Relaxation rate of a birth–death process with saturable gain

A count n = 0, 1, 2, … rises by one at rate b(n) = 12(n + 1)/(n + 2) (saturable gain) and falls by one at rate d(n) = 0.2n(n + 6) (recombination with an excess partner). Bound the generator's gap Δ, with no cut-off on n.

Bounds are rounded outwards (lower ones down, upper ones up), and the constant B in Hardy's inequality is rounded up. Percentages come from the printed bounds.

For any observable f, the differences f(n+1) − f(n) decay under a tridiagonal matrix whose row n is −d(n), a(n) = b(n) + d(n+1), −b(n+1). Constants drop out, so its lowest level is Δ. A positive trial vector with successive ratios v(n) gives Chen's Barta-type bound Δ ≥ inf κ(n), κ = a(n) − d(n)/v(n−1) − b(n+1)v(n).
With v = 1, κ = (2n³ + 17n² + 47n − 18)/[5(n + 2)(n + 3)], and runs −0.6, 0.8, 1.6, 2.2, 19/7, 223/70, …. Its least value is at n = 0, and gives no bound.

From π(n+1)/π(n) = b(n)/d(n+1), the equilibrium π runs 0.0097, 0.042, 0.104, 0.174, 0.208, 0.190, 0.135, 0.078, 0.037, 0.015, 0.0051, …, with median 4. Hardy's inequality gives Δ ≥ 1/(4B), where B is the largest product of a tail's probability and the resistance Σ1/(πb) between it and the median. From the unrounded π, the largest on each side are 0.1557 × 1.666 for n ≤ 2 and 0.2726 × 0.9926 for n ≥ 6. So Δ ≥ 1/(4 × 0.271) ≥ 0.922.

To force κ ≥ x, take p(n) = b(n+1)v(n) from the pivots p(n) = a(n) − x − b(n)d(n)/p(n−1):
n | b | d | a | p at x = 2.51, rounded down | at 2.53, up
0 | 6 | 0 | 7.4 | 4.89 | 4.87
1 | 8 | 1.4 | 11.2 | 6.39 | 6.38
2 | 9 | 3.2 | 14.4 | 7.38 | 7.36
3 | 9.6 | 5.4 | 17.6 | 8.06 | 8.03
4 | 10 | 8 | 21 | 8.56 | 8.51
5 | 72/7 | 11 | 864/35 | 8.95 | 8.87
6 | 10.5 | 14.4 | 28.7 | 9.29 | 9.13
7 | 32/3 | 18.2 | 496/15 | 9.65 | 9.28
8 | 10.8 | 22.4 | 37.8 | 10.2 | 9.21
9 | 120/11 | 27 | 472/11 | 11.5 | 8.4
10 | 11 | 32 | 48.4 | – | 3.97
11 | 144/13 | 37.4 | 3528/65 | – | −52.6
As p(9) ≥ b(10), continue with v = 1. Then κ(10 + j) − 2.51 ≥ (40j³ + 1289j² + 13465j + 43884)/[100(j + 12)(j + 13)] ≥ 0, so Δ ≥ 2.51. The pivot −52.6 shows that a finite block has a level at or below 2.53, so Δ ≤ 2.53.

The same two tests, with x optimized:
pivots kept | tail v | Δ ≥ | Δ ≤ | width over the best upper bound | seconds
2 | 1 | 0.562 | 5.46 | 194% | 0.1
4 | 1 | 1.72 | 3.84 | 84% | 0.1
6 | 1 | 2.28 | 3.03 | 30% | 0.09
9 | 1 | 2.508 | 2.575 | 2.7% | 0.1
11 | 1 | 2.52020 | 2.5267 | 0.26% | 0.1
13 | 1 | 2.52111 | 2.52148 | 0.015% | 0.1
15 | 1 | 2.52115 | 2.52117 | <0.001% | 0.1

So 2.52115 ≤ Δ ≤ 2.52117, a width of under 0.001% of the upper bound. Hardy reaches 37% of that bound. The test function n has ⟨b⟩/Var n ≈ 9.93/3.64, about 1.08 times that bound (uncertified).